Three proposed lower bounds for masses 1, 1 and 4 and charges −1, −1/2 and 2

In the 3D continuum (ħ = 1), three particles with masses 1, 1 and 4 and charges −1, −1/2 and 2 have
H = p₁²/2 + p₂²/2 + p₃²/8 + 1/(2r₁₂) − 2/r₁₃ − 1/r₂₃.
E is the bottom of the spectrum at zero total momentum, with no exchange symmetry imposed.
Test these claims.
(a) With reduced masses the bare state is exp(−1.6r₁₃ − 0.8r₂₃), where ⟨r₁₂⟩ = 925/432. Bazley's projection gives E ≥ −2 + min((1/2)/(925/432), 0.3).
(b) Particle 1 has at least −1.6, and screens particle 2's attraction from 1 to 1/2, so E ≥ −1.6 − 0.8·(1/2)²/2.
(c) p₃² = (p₁ + p₂)² ≤ 2p₁² + 2p₂² decouples the particles, with masses 2/3 and 2/3. Dropping the repulsion, E ≥ −(2/3)·2²/2 − (2/3)·1²/2.

Final and intermediate bounds are rounded outwards (lower ones down, upper ones up) unless marked otherwise, with their coefficients rounded in the safe direction and the masses around a fixed centre up. The gap comes from the printed bounds.

1. A trial state. Any state's mean energy bounds E from above. Put r₁₂ = x + y, r₁₃ = x + z, r₂₃ = y + z, with volume r₁₂r₁₃r₂₃ dx dy dz. For the weight exp(−αx − βy − γz), let Π = αβγ. In units of 1/Π³, the overlap (the integral of 1) is 2(α + β + γ)(αβ + αγ + βγ) − 4Π, and the integral of 1/r₁₂ is 2α²β² + (α + β + γ)Π. By parts, ψ = e^(−F) has ⟨p²⟩ = ⟨∇²F⟩/2. Take ψ = exp(−3r₁₃/2 − r₂₃/2).
ψ² has (α, β, γ) = (3, 1, 4), Π = 12 and overlap 2·8·19 − 4·12 = 256. 1/r₁₂ gives 2·3² + 96 = 114, 1/r₁₃ gives 2·12² + 96 = 384 and 1/r₂₃ gives 2·4² + 96 = 128.
Then p₁² gives (3/2)·384 = 576, p₂² gives (1/2)·128 = 64 and p₃² gives (3/2)·384 + (1/2)·128 = 640. The kinetic energy is (1/2)·576 + (1/2)·64 + (1/8)·640 = 400 and the net attraction is −(1/2)·114 + 2·384 + 128 = 839.
Multiplying the exponents by λ gives ⟨H⟩ ≤ 1.5625λ² − 3.27734λ. At λ ≈ 1.049, E ≤ −3.27734²/(4·1.5625) ≤ −1.7185.

2. A bound that holds. Since p₃² = (p₁ + p₂)² = 0.43p₁² − 43p₂²/57 + (100/57)(0.57p₁ + p₂)², the kinetic energy is at least that of masses 0.903 and 1.24 around a fixed centre. Without 1/(2r₁₂) the ground state is exp(−1.806r₁₃ − 1.24r₂₃), at −1.806 − 0.62 = −2.426, and the next level is 0.465 higher. The bare ground state has ⟨r₁₂⟩ = 3/3.612 + 3/2.48 − (3·1.806² + 7·1.806·1.24 + 3·1.24²)/(2·3.046³) ≤ 1.509, so by Cauchy–Schwarz 1/(2r₁₂) is at least (1/2)/1.509 times its projector. That lifts this one state and leaves the next level where it is.
E ≥ −2.426 + min((1/2)/1.509, 0.465) ≥ −2.0947.

3. The claims.
(a) comes to about −1.7665, which the bounds here don't decide. The argument fails. That state isn't an eigenfunction without repulsion. The term (1/4)p₁·p₂ takes both signs, and a correlated state can make it negative.
(b) comes to −1.7, and is false: the trial state lies at least 0.0185 below it. By Newton's theorem 1/(2r₂₃) is the most that a spherical cloud can repel, so this is an upper bound.
(c) comes to −1.6667 (rounded down), and is false: the trial state lies at least 0.0518 below it. That raises the kinetic energy, where a lower bound has to lower it.

Result: −2.0947 ≤ E ≤ −1.7185. The gap is 21.9% of the trial state's total binding, 1.7185.